Barta bounds for the 5dσ level of BH⁵⁺ at R = 2

An electron in ℝ³ has H = −½Δ − 5/r_A − 1/r_B in atomic units, with A and B fixed 2 apart. With ξ = (r_A+r_B)/2 and η = (r_B−r_A)/2, 5dσ is f(ξ)g(η), where f has 2 nodes and g has 2 nodes. We enclose its energy E without any integral.

Bounds are rounded outwards (lower ones down, upper ones up). Gaps come from the printed bounds.

For E = −(1/2)p², 2r_Ar_B(H−E) acts on fg as the sum of
X = −(ξ²−1)∂² − 2ξ∂ + p²(ξ²−1) − 12ξ and Y = −(1−η²)∂² + 2η∂ + p²(1−η²) − 8η.
X's third eigenvalue α and Y's third β grow with p and cancel at 5dσ, so α + β ≥ 0 at some p proves E ≥ −(1/2)p². Barta's inequality, applied between the nodes, keeps them within the ranges of Xf/f and Yg/g for trial functions with the right numbers of nodes. These ratios have poles unless Xf and Yg vanish at the nodes.

From below, take p = 1.239, t = (ξ−1)/(ξ+1) in [0,1), and f = (ξ+1)^(3.843) e^(−1.239ξ)h(t). Then Xf/f has the term (2.478×4.843 − 12)ξ ≥ 0.000954, and the rest is −13.3660 − 14.7686t − [t(1−t)²h″ + (1 + 0.73t − 6.686t²)h′]/h. Put h = (t−0.2527)(t−0.5698)exp(∫v dt) with v ≈ 0.5051 − 0.1401t, which makes Xf vanish at 0.2527 and 0.5698. That makes the rest
−8.1587 − 0.3224t + 0.9402t² − 0.7938t³ + 0.1807t⁴ − 0.0196t⁵,
whose turning and end values are −8.1587 at t = 0, −8.1924 at 0.24, −8.1536 at 0.78 and −8.1736 at 1. Adding the ξ term's 0.000954, α ≥ −8.192.
Put g = (η−0.049)(η−0.826)exp(∫v dη) with v = ℓ + (η−0.049)(η−0.826)(0.013), where ℓ ≈ 1.3376 − 0.0301η has the least degree that makes Yg vanish at 0.049 and 0.826. Then Yg/g = 1.5351 − 8η − 1.5351η² − (1−η²)(1.7491 − 0.0850η + 0.0365η² − 0.0011η³ + 0.0002η⁴) + 2η(1.3381 − 0.0415η + 0.013η²) − (−8.4427 − 5.2457η + 0.1431η² − 0.052η³), the last bracket coming from differentiating the factor (η−0.049)(η−0.826). That is
8.2287 + 0.0069η − 0.0486η² − 0.0059η³ + 0.0363η⁴ − 0.0011η⁵ + 0.0002η⁶,
whose turning and end values are 8.2167 at η = −1, 8.2104 at −0.78, 8.2290 at 0.07, 8.2144 at 0.86 and 8.2166 at 1. So β ≥ 8.210, α + β ≥ 0.018, and E ≥ −(1/2)(1.239)² ≥ −0.7676. Here and below, coefficients are shown rounded, but each step and value uses the exact ones.

From above, take p = 1.235, and f = (ξ+1)^(3.858) e^(−1.235ξ)h(t). Then Xf/f has the term (2.47×4.858 − 12)ξ ≤ −0.00074, and the rest is −13.3873 − 14.8842t − [t(1−t)²h″ + (1 + 0.776t − 6.716t²)h′]/h. Put h = (t−0.2556)(t−0.5718)exp(∫v dt) with v ≈ 0.5270 − 0.1796t, which makes Xf vanish at 0.2556 and 0.5718. That makes the rest
−8.2530 − 0.1709t + 0.8168t² − 0.9967t³ + 0.2538t⁴ − 0.0322t⁵,
whose turning and end values are −8.2530 at t = 0, −8.2636 at 0.14, −8.2438 at 0.52 and −8.3822 at 1. Adding the ξ term's −0.00074, α ≤ −8.244.
Put g = (η−0.048)(η−0.826)exp(∫v dη) with v = ℓ + (η−0.048)(η−0.826)(0.015), where ℓ ≈ 1.3346 − 0.0245η has the least degree that makes Yg vanish at 0.048 and 0.826. Then Yg/g = 1.5252 − 8η − 1.5252η² − (1−η²)(1.7452 − 0.0704η + 0.0415η² − 0.0011η³ + 0.0002η⁴) + 2η(1.3352 − 0.0376η + 0.015η²) − (−8.4236 − 5.2357η + 0.1242η² − 0.06η³)
= 8.2036 − 0.0234η − 0.0209η² + 0.0207η³ + 0.0412η⁴ − 0.0011η⁵ + 0.0002η⁶,
whose turning and end values are 8.2280 at η = −1, 8.1916 at 0.55 and 8.2203 at 1. So β ≤ 8.229, α + β ≤ −0.015, and E ≤ −(1/2)(1.235)² ≤ −0.7626.

At p = 1.239, α's floor −8.192 becomes −8.88 with the node 0.2527 at 0.2427, −10.91 with the node 0.2527 at 0.2627, −15.42 with the node 0.5698 at 0.5598 and −9.42 with the node 0.5698 at 0.5798. At p = 1.239, β's floor 8.210 becomes 7.14 with the node 0.049 at −0.001, 7.15 with the node 0.049 at 0.099, 3.66 with the node 0.826 at 0.776, 2.83 with the node 0.826 at 0.876 and 8.185 without the coefficient 0.013. Without (ξ+1)^(3.843), Xf/f would fall like −9.522ξ and give no bound.

Tuning p, the nodes and the polynomials in the two exponents, of the listed degrees in t and η, gives these bounds on E. It starts from a fit to the finite-difference results below. The slack is how far the floors lie under α and β at the true p.
degrees | lower | upper | gap/(−E) | slack under α, β | time
2, 2 | −0.7672 | −0.7630 | 0.55% | 0.02, 0.02 | 0.1 s
2, 3 | −0.7663 | −0.7643 | 0.26% | 0.02, 0.003 | 0.2 s
3, 4 | −0.76520 | −0.76499 | 0.027% | 0.0006, 0.0006 | 0.2 s
3, 5 | −0.76517 | −0.76503 | 0.018% | 0.0006, 0.0001 | 0.2 s
4, 6 | −0.765133 | −0.765121 | 0.0016% | 0.0001, 1×10⁻⁵ | 0.2 s
5, 8 | −0.76512643 | −0.76512546 | 0.00013% | 4×10⁻⁶, <10⁻⁶ | 0.3 s

Finite differences, uncertified, give E ≈ −0.765126 and α = −β ≈ −8.213, with f vanishing at t ≈ 0.254 and 0.571 and g vanishing at η ≈ 0.049 and 0.826.